Frustrating spins 1 on an 8-site fragment of the triangular lattice

All 8 sites have spin s = 1. H = Σ J Sᵢ·Sⱼ over 13 bonds:
J = 2 on 1–3, 6–8
J = 1 on 2–3, 2–6, 3–4, 3–7, 5–6, 6–7
J = x on 1–4, 2–5, 3–6, 4–7, 5–8
As x rises from 0, bound the first point x* at which the ground state's total spin changes.

Bounds are rounded outwards (lower ones down, upper ones up), and the intercepts and slopes of the states' lines are rounded up. Percentages come from the printed bounds.

Write H = A + xB. For x ≤ 0, Lieb–Mattis applies to the sublattices {1,2,4,5,7,8} and {3,6}, of spins 6×1 = 6 and 2×1 = 2, so S = 4. Let E be the lowest energy with S = 4, and F that of the other 8 sectors. Certified diagonalization (<0.1 s) gives, at x = 0:
S | multiplets | energy ≥ | slope ⟨B⟩ ≤
0 | 91 | −9.671 | −1.040
1 | 232 | −10.695 | 0.527
2 | 280 | −11.505 | 1.959
3 | 238 | −12.143 | 3.282
4 | 154 | −12.714 | 4.575
5 | 76 | −8.228 | 4.691
6 | 28 | −3.069 | 4.539
7 | 7 | 3.171 | 4.915
The one sector left out has energy ≥ 9.999.

Split B into solvable pieces, with S(…) summing spins:
  S₄·S(1,7) ≥ −1×(2 + 1) = −3; likewise S₅·S(2,8)
  S₃·S₆ ≥ −1×(1 + 1) = −2
So B ≥ −2×3 − 2 = −8. By Weyl, F ≥ −12.143 − 8x while E's state at x = 0 gives E ≤ −12.713 + 4.575x, so x* ≥ 0.57/12.575 ≥ 0.0453.

E and F are concave, so they lie above their chords and below their states' lines ⟨A⟩ + x⟨B⟩. The spin holds while one of E's lines is under F's chords, and has changed once one of F's lines is under E's chords. A coarse scan first finds the spin changed at x = 0.5, so start there.
x = 0.5: E ≥ −10.484 with line −12.64 + 4.316x, and F ≥ −11.45 (S = 0) with line −9.103 − 4.691x.
  −12.713 + 4.575x minus F's chord is −0.57 at 0 and 1.0245 at 0.5, so x* ≥ 0.5×0.57/1.5945 ≥ 0.17.
  −9.103 − 4.691x minus E's chord is 3.611 at 0 and −0.9645 at 0.5, so x* ≤ 0.5×3.611/4.5755 ≤ 0.40.
x = 0.3: E ≥ −11.36 with line −12.692 + 4.442x, and F ≥ −11.308 (S = 3) with line −11.999 + 2.305x.
  [0, 0.3] is safe: at worst, at 0.3, −11.359 < −11.308.
  −12.692 + 4.442x minus F's chord is −0.0514 at 0.3 and 0.979 at 0.5, so x* ≥ 0.3 + 0.2×0.0514/1.0304 ≥ 0.309.
  −11.999 + 2.305x minus E's chord is 0.0525 at 0.3 and −0.3625 at 0.5, so x* ≤ 0.3 + 0.2×0.0525/0.415 ≤ 0.326.
x = 0.33: E ≥ −11.2266 with line −12.6868 + 4.4254x, and F ≥ −11.2401 (S = 3) with line −11.9732 + 2.2221x.
  −12.6868 + 4.4254x minus F's chord is −0.05118 at 0.3 and 0.013682 at 0.33, so x* ≥ 0.3 + 0.03×0.05118/0.064862 ≥ 0.3236.
  −11.9732 + 2.2221x minus E's chord is 0.05343 at 0.3 and −0.013307 at 0.33, so x* ≤ 0.3 + 0.03×0.05343/0.066737 ≤ 0.3241.

So 0.3236 ≤ x* ≤ 0.3241. The width is 0.15% of the lower end, and Weyl's bound reached 14% of that end. To first order in x, S = 3 would cross at (−12.143 + 12.714)/(4.575 − 3.282) ≈ 0.442. Classical spins start to cant near 0.339. Further diagonalization finds a ground state with S = 3 at x = 0.325; S = 0 at x = 0.5, 1, 1.5, 2, 3, 5 and 10.